Handy–Bessis bounds for the double well 0.25x⁸ − 0.25x⁶ − x⁴ − 0.5x²

A particle on the whole line has H = ½p² + V, with V = 0.25x⁸ − 0.25x⁶ − x⁴ − 0.5x² and ħ = m = 1. V has local minima of −3.02 at x ≈ ±1.39; a local maximum of 0 at x = 0. Bound the lowest level, E₀.

Bounds, including derived ones, are rounded outwards (lower ones down, upper ones up). Widths come from the printed numbers.

The lowest state has no node, so μₜ = ∫xᵗψ dx are the moments of a positive measure. For a test function h, (H − E)h = R with
  R = −0.5h″ + (0.25x⁸ − 0.25x⁶ − x⁴ − 0.5x² − E)h.
At E = E₀, ∫Rψ dx = 0. Taking h = xᵗ for even t gives
  0.25μₜ₊₈ − 0.25μₜ₊₆ − μₜ₊₄ − 0.5μₜ₊₂ − Eμₜ − 0.5t(t − 1)μₜ₋₂ = 0
With μ₀ = 1, in terms of E, μ₂, μ₄ and μ₆,
  μ₈ = 4E + 2μ₂ + 4μ₄ + μ₆
  μ₁₀ = 4 + 4E + 2μ₂ + 4Eμ₂ + 6μ₄ + 5μ₆
  μ₁₂ = 4 + 20E + 34μ₂ + 4Eμ₂ + 22μ₄ + 4Eμ₄ + 11μ₆
  μ₁₄ = 20 + 44E + 46μ₂ + 20Eμ₂ + 114μ₄ + 4Eμ₄ + 33μ₆ + 4Eμ₆
  μ₁₆ = 44 + 132E + 16E² + 186μ₂ + 52Eμ₂ + 214μ₄ + 36Eμ₄ + 199μ₆ + 8Eμ₆

Their Hankel matrix must be positive. For instance,
  μ₄μ₈ − μ₆² = 4Eμ₄ + 2μ₂μ₄ + 4μ₄² + μ₄μ₆ − μ₆² ≥ 0
  μ₆μ₁₀ − μ₈² = −16E² − 16Eμ₂ − 32Eμ₄ + 4μ₆ − 4Eμ₆ − 4μ₂² − 16μ₂μ₄ − 2μ₂μ₆ + 4Eμ₂μ₆ − 16μ₄² − 2μ₄μ₆ + 4μ₆² ≥ 0
Where that fails, some h has R > 0, which the integral above forbids at E₀. At E = −1.2,
  h = x⁸ − 5x⁶ − 5x⁴ + 33x² + 30
  h″ = 56x⁶ − 150x⁴ − 60x² + 66
  R = 0.25x¹⁶ − 1.5x¹⁴ − x¹² + 14x¹⁰ + 7.95x⁸ − 72x⁶ + 22.5x⁴ + 54.6x² + 3
R is positive, with minimum 3.0 at x = 0. As h > 0 too, the local energy E + R/h exceeds E, and E₀ > −1.2 (Barta).
At E = −0.3,
  h = x¹⁰ − 11x⁸ + 36x⁶ − 16x⁴ − 40x² − 92
  h″ = 90x⁸ − 616x⁶ + 1080x⁴ − 192x² − 80
  R = 0.25x¹⁸ − 3x¹⁶ + 10.75x¹⁴ − 2.5x¹² − 36.2x¹⁰ − 63.3x⁸ + 389.8x⁶ − 432.8x⁴ + 130x² + 12.4
R is positive, with minimum 2.2 at x ≈ ±0.913. Here h changes sign at x ≈ ±1.96. Kept only where h < 0, so that hR < 0, the test function is a trial state of energy below E, so E₀ < −0.3.
The table has the best bounds found as more moments are used, each with an exactly checked h. Diagonalization guides the search for E. The interval's width is relative to the first excitation energy, E₁ − E₀ ≈ 0.344.

moments up to | largest parity block | E₀ | width | seconds
x⁸ | 3 | ≥ −3.03 | — | 0.03
x¹⁰ | 3 | ≥ −3.03 | — | 0.04
x¹² | 4 | ≥ −2.90 | — | 0.04
x¹⁴ | 4 | [−1.44, 0.42] | 5.4 | 0.04
x¹⁶ | 5 | [−1.01, 0.06] | 3.1 | 0.04
x²⁰ | 6 | [−0.86, −0.43] | 1.3 | 0.05
x²⁴ | 7 | [−0.634, −0.54] | 0.27 | 0.06
x²⁸ | 8 | [−0.603, −0.584] | 0.055 | 0.08
x³² | 9 | [−0.5960, −0.5922] | 0.011 | 0.09
x⁴⁰ | 11 | [−0.59382, −0.593627] | 5.6×10⁻⁴ | 0.1

Any positive factor may multiply both the measure and the test function, which changes the recursion. With moments up to x²⁴, and factors scaled to the diagonalized state's size:

factor | E₀ | width
exp(−0.1x²) | [−0.627, −0.53] | 0.28
exp(−0.3x²) | [−0.611, −0.52] | 0.26
exp(−0.7x²) | [−0.635, −0.563] | 0.21
exp(−0.03x⁴) | [−0.613, −0.547] | 0.19
exp(−0.1x⁴) | [−0.600, −0.579] | 0.061
exp(−0.2x⁴) | [−0.600, −0.5928] | 0.021

With the factor exp(−0.2x⁴),
  R = −0.5h″ + 0.8x³h′ + (0.25x⁸ − 0.57x⁶ − x⁴ + 0.7x² − E)h
  0.25μₜ₊₈ − 0.57μₜ₊₆ − μₜ₊₄ + 0.1(8t + 7)μₜ₊₂ − Eμₜ − 0.5t(t − 1)μₜ₋₂ = 0
At E = −0.602,
  h = x¹² − 7x¹⁰ + 9x⁸ − 7x⁶ + 59.4x⁴ + 160x² + 277.6
  h′ = 12x¹¹ − 70x⁹ + 72x⁷ − 42x⁵ + 237.6x³ + 320x
  h″ = 132x¹⁰ − 630x⁸ + 504x⁶ − 210x⁴ + 712.8x² + 320
  R = 0.25x²⁰ − 2.32x¹⁸ + 5.24x¹⁶ + 10.42x¹⁴ − 50.458x¹² + 6.828x¹⁰ + 200.718x⁸ − 342.786x⁶ + 231.1588x⁴ − 65.76x² + 7.1152
R is positive, with minimum 0.38 at x ≈ ±1.02. Also h > 0, so E₀ > −0.602.
At E = −0.58,
  h = x¹⁴ − 16x¹² + 80x¹⁰ − 110x⁸ + 80x⁶ − 414x⁴ − 1160x² − 1995
  h′ = 14x¹³ − 192x¹¹ + 800x⁹ − 880x⁷ + 480x⁵ − 1656x³ − 2320x
  h″ = 182x¹² − 2112x¹⁰ + 7200x⁸ − 6160x⁶ + 2400x⁴ − 4968x² − 2320
  R = 0.25x²² − 4.57x²⁰ + 28.12x¹⁸ − 45.2x¹⁶ − 161.52x¹⁴ + 556.62x¹² + 187.38x¹⁰ − 2647.35x⁸ + 3808.95x⁶ − 2113.12x⁴ + 414.7x² + 2.9
R is positive, with minimum 2.9 at x = 0. Here h changes sign at x ≈ ±2.18, so E₀ < −0.58.

moments up to | E₀ with this factor | width | seconds
x⁸ | ≥ −3.68 | — | 0.02
x¹⁰ | [−1.27, 0.29] | 4.5 | 0.03
x¹² | [−0.96, 0.12] | 3.1 | 0.02
x¹⁴ | [−0.96, −0.40] | 1.6 | 0.03
x¹⁶ | [−0.85, −0.54] | 0.90 | 0.03
x²⁰ | [−0.600, −0.554] | 0.13 | 0.04
x²⁴ | [−0.600, −0.5928] | 0.021 | 0.04
x²⁸ | [−0.59382, −0.5930] | 0.0024 | 0.05
x³² | [−0.59373, −0.593632] | 2.8×10⁻⁴ | 0.07
x⁴⁰ | [−0.5936592, −0.5936579] | 3.8×10⁻⁶ | 0.1

E₀ is concave in the coefficient of x⁸ in V, with slope ⟨x⁸⟩. The same method gives E₀ ≥ −0.6066139 at 0.248 and E₀ ≥ −0.5810283 at 0.252. The chords to E₀ ≤ −0.5936579 at 0.25 put ⟨x⁸⟩ in [6.31, 6.48], and diagonalization gives 6.40.

Let E* be the lowest level for odd states. With test functions x exp(−0.2x⁴) h,
  R = −0.5h″ + (0.8x³ − x⁻¹)h′ + (0.25x⁸ − 0.57x⁶ − x⁴ + 1.5x² − E)h
  0.25μₜ₊₈ − 0.57μₜ₊₆ − μₜ₊₄ + 0.1(8t + 15)μₜ₊₂ − Eμₜ − 0.5t(t + 1)μₜ₋₂ = 0
  μ₈ = 4E − 6μ₂ + 4μ₄ + 2.28μ₆
  μ₁₀ = (7500 + 5700E − 8550μ₂ + 2500Eμ₂ − 2050μ₄ + 5749μ₆)/625
  μ₁₂ = (427500 + 574900E − 237350μ₂ + 142500Eμ₂ + 133150μ₄ + 62500Eμ₄ + 176443μ₆)/15625
At E = −0.29,
  h = x¹⁰ − 7.7x⁸ + 7x⁶ + 25x⁴ + 18x² + 230
  h′ = 10x⁹ − 61.6x⁷ + 42x⁵ + 100x³ + 36x
  h″ = 90x⁸ − 431.2x⁶ + 210x⁴ + 300x² + 36
  R = 0.25x¹⁸ − 2.495x¹⁶ + 5.139x¹⁴ + 19.46x¹² − 77.29x¹⁰ + 9.107x⁸ + 247.63x⁶ − 313.95x⁴ + 100.22x² + 12.7
R is positive, with minimum 0.77 at x ≈ ±0.999. Also h > 0, so E* > −0.29.
At E = −0.21,
  h = x¹² − 20x¹⁰ + 120x⁸ − 100x⁶ − 330x⁴ − 300x² − 3260
  h′ = 12x¹¹ − 200x⁹ + 960x⁷ − 600x⁵ − 1320x³ − 600x
  h″ = 132x¹⁰ − 1800x⁸ + 6720x⁶ − 3000x⁴ − 3960x² − 600
  R = 0.25x²⁰ − 5.57x¹⁸ + 40.4x¹⁶ − 62.3x¹⁴ − 335.29x¹² + 1078.9x¹⁰ + 181.2x⁸ − 3733.8x⁶ + 4360.7x⁴ − 1653x² + 215.4
R is positive, with minimum 6.5 at x ≈ ±1.21. Here h changes sign at x ≈ ±2.11, so E* < −0.21.
Moments up to x⁴⁰ put E* in [−0.2501246, −0.25012337], and E* − E₀ in [0.34353330, 0.34353583].